A moment bootstrap for the Kondo–Heisenberg model on the tetragonal lattice of chains at n = 5/6

Spin-½ electrons move on an infinite three-dimensional lattice. Each site i also has a localized spin ½, labelled i′. The bond vectors, in the lattice basis, are of two types:
  α (chains): (1,0,0), with t = 1, J′ = 0.2
  β (between chains): (0,1,0), (0,0,1), with t = 0.8, J′ = 0.13
Each site has six bonds.

  H = Σ_bonds [−t T_ij + J′ S_i′·S_j′] + Σ_sites J_K S_i·S_i′,

with T_ij = Σ_σ (c†_iσ c_jσ + h.c.), n_i = n_i↑ + n_i↓ and S_i the spin at i. Here J_K = −8. There are n = 5/6 electrons per site, and e is the ground-state energy per site. Which families of operators raise the lower bound on e most?

Bounds on e are rounded outwards (lower ones down, upper ones up). Gaps and percentages come from the rounded bounds.

For any operators O_a, the matrix ⟨O_a† O_b⟩ is positive semidefinite. The expectation values (moments) of a ground state averaged over the symmetries of H obey this. So the least energy of all symmetric moments that do, and that have the given density, is a lower bound, which a sum of squares certifies. Sites are named by position, so 100 is the site at (1,0,0). The equation of motion
  [c↑(111), H] = −[c↑(011) + c↑(211)] − 0.8 [c↑(101) + c↑(110) + c↑(112) + c↑(121)] − 4(S(111′)·σ c(111))↑
suggests which O to try, with σ the Pauli matrices.

Positive density matrices on single bonds, kept throughout, give e ≥ −5.2694. At that optimum the amplitudes g = ⟨c†_i↑ c_j↑⟩ around the unprimed orbital of a site have Σg² = 6 × 0.395² ≈ 0.936, above Pauli's limit ⟨n↑⟩(1 − ⟨n↑⟩) = 0.417 × 0.583 ≈ 0.243. Operators are taken from windows: those of radius 0 to 2, counted in bonds, around the site 000 hold 1, 7 and 25 sites. Taking as O every c_i and c†_i in the largest window gives −3.7609. That optimum has Σg² = 2 × 0.186² + 4 × 0.185² ≈ 0.206. The orbital is empty, spin up, spin down or doubly occupied with probabilities 0.1841, 0.3992, 0.3992 and 0.0175, for which Cauchy–Schwarz allows 0.3992(√0.1841 + √0.0175)² ≈ 0.126, so no state has these moments. Adding b_iσ = (2n_i,−σ − 1)c_iσ and S_i′ c_i gives −3.1695. With windows of radius 0, 1 and 2 this bound is −5.2694, −3.2829 and −3.1695.

Upper bounds come from trial states. Uncorrelated sites, filled at random so as to minimize just the on-site terms, have energy −5/3. A Fermi sea among frozen local spins (hardly any net spin) gives e ≤ −2.5819. Separate rods holding 1/2 of the bonds, in matrix-product states of bond dimension 50, give e ≤ −2.3849. A gap is the distance from a lower bound to −2.5819, relative to the energy −5/3 + 2.5819 ≈ 0.9152 gained over the uncorrelated sites.

Each round now tries every remaining family and keeps the best. One-site operators fill the window of radius 2, and the others that of radius 1, which has 6 bonds. Here a pair i, j is a bond; a triple i, j, k is any three connected sites; l is two bonds from i; ñ_i = n_i − 1. Adjoints and all spin components are included, and an index may be primed. A ground state also has ⟨[H, O]⟩ = 0, which is tried for number-conserving O of low degree whose equation needs no new moments. Trials above a size limit were skipped. Each entry is the rise of the rounded lower bound, in percent of the distance 0.5876 from −3.1695 to the upper bound, and 0 stands for anything under 0.05.
family | new moments at first | round 1 | round 2 | round 3 | round 4 | round 5 | round 6
{n_i, n_i², S_i S_i′, S_i, c†_i c_j} | 311 | 0 | 3.1 | 3.5 | not tried | not tried | not tried
{c_i c_i, c_i c_j} | 42 | 0 | 0 | 0 | 0 | 0 | 0
ñ_i c_j | 106 | 0 | 0 | 0.1 | 0.4 | 0.3 | 0.3
S_i c_j | 302 | 8.1 | 4.1 | 5.5 | kept | kept | kept
c†_i c_j c_j | 105 | 0.1 | 0 | 0.1 | 0.1 | 0.4 | kept
S_i S_j | 58 | 10.4 | kept | kept | kept | kept | kept
ñ_i ñ_j | 8 | 0 | 0 | 0 | 0 | 0 | 0
S_i b_j | 302 | 2.8 | 1.0 | 1.5 | not tried | not tried | not tried
c†_i c_j c_k | 886 | 0 | 0 | not tried | not tried | not tried | not tried
ñ_i ñ_j c_k | 605 | 0 | 0 | not tried | not tried | not tried | not tried
c_i c_l | 36 | 0 | 0 | 0 | 0 | 0 | 0
S_i c_l | 613 | 1.1 | 4.8 | kept | kept | kept | kept
⟨[H, O]⟩ = 0 | 0 | no equations | no equations | no equations | 0.5 | kept | kept
Once S_i S_j is in, the gain from S_i c_l grows from 1.1% to 4.8%. Once S_i S_j is in, the gain from {n_i, n_i², S_i S_i′, S_i, c†_i c_j} grows from 0% to 3.1%.

In the ladder each row adds to those above it. The last columns are some uncertified means at one optimum. Sums and limits use their unrounded values.
added | moments | largest matrix | seconds for this solve alone | lower bound | gap | S_i·S_i′ | T_ij on α | S_i′·S_j′ on α | T_ij on β | S_i′·S_j′ on β | Σg² | its Cauchy–Schwarz limit
bonds only | 69 | 10 | <0.1 | −5.2694 | 294% | 0.124 | 1.580 | −0.377 | 1.580 | −0.377 | 0.936 | 0.238
c_i | 88 | 25 | <0.1 | −3.7609 | 129% | 0.197 | 0.743 | −0.551 | 0.740 | −0.552 | 0.206 | 0.126
{b_i, S_i′ c_i} | 202 | 75 | 0.2 | −3.1695 | 64% | 0.163 | 0.682 | −0.584 | 0.581 | −0.518 | 0.143 | 0.209
S_i S_j | 260 | 75 | 0.3 | −3.1081 | 57% | 0.167 | 0.688 | −0.387 | 0.572 | −0.349 | 0.141 | 0.206
S_i c_l | 861 | 135 | 4 | −3.0799 | 54% | 0.163 | 0.685 | −0.390 | 0.578 | −0.340 | 0.142 | 0.212
S_i c_j | 1222 | 159 | 8 | −3.0475 | 51% | 0.161 | 0.681 | −0.375 | 0.578 | −0.315 | 0.142 | 0.215
⟨[H, O]⟩ = 0 | 1222 | 159 | 7 | −3.0446 | 51% | 0.158 | 0.686 | −0.377 | 0.586 | −0.319 | 0.145 | 0.219
c†_i c_j c_j | 1371 | 171 | 10 | −3.0420 | 50% | 0.158 | 0.682 | −0.373 | 0.584 | −0.320 | 0.143 | 0.217
ñ_i c_j | 1528 | 183 | 12 | −3.0402 | 50% | 0.159 | 0.678 | −0.368 | 0.584 | −0.324 | 0.143 | 0.216
A spin with six neighbours has Σ_j S_i·S_j ≥ −2. In the row '{b_i, S_i′ c_i}', the unprimed orbital of a site holds a spin with probability 0.663, which allows −1.326, yet the sum is −1.367. The later rows respect this to 0.01 on that orbital.

From the bound −3.0402 after round 6, leaving out {b_i, S_i′ c_i} costs 0.3045; c_i costs 0.1898; S_i c_l costs 0.0404; S_i c_j costs 0.0390; S_i S_j costs 0.0166; ⟨[H, O]⟩ = 0 costs 0.0028; c†_i c_j c_j costs 0.0028; ñ_i c_j costs 0.0018.

The gap 0.4583 of the best bound splits among the terms of H by the difference of their uncertified means:
term | coefficient per site | mean in the bound | in the best trial state | part of the gap
S_i·S_i′ | −8 | 0.1587 | 0.1502 | 0.068
T_ij on α bonds | −1 | 0.6781 | 0.5670 | 0.111
S_i′·S_j′ on α bonds | 0.2 | −0.3683 | −0.2500 | 0.024
T_ij on β bonds | −1.6 | 0.5844 | 0.4366 | 0.236
S_i′·S_j′ on β bonds | 0.26 | −0.3235 | −0.2500 | 0.019

Result: −3.0402 ≤ e ≤ −2.5819, a gap of 50%.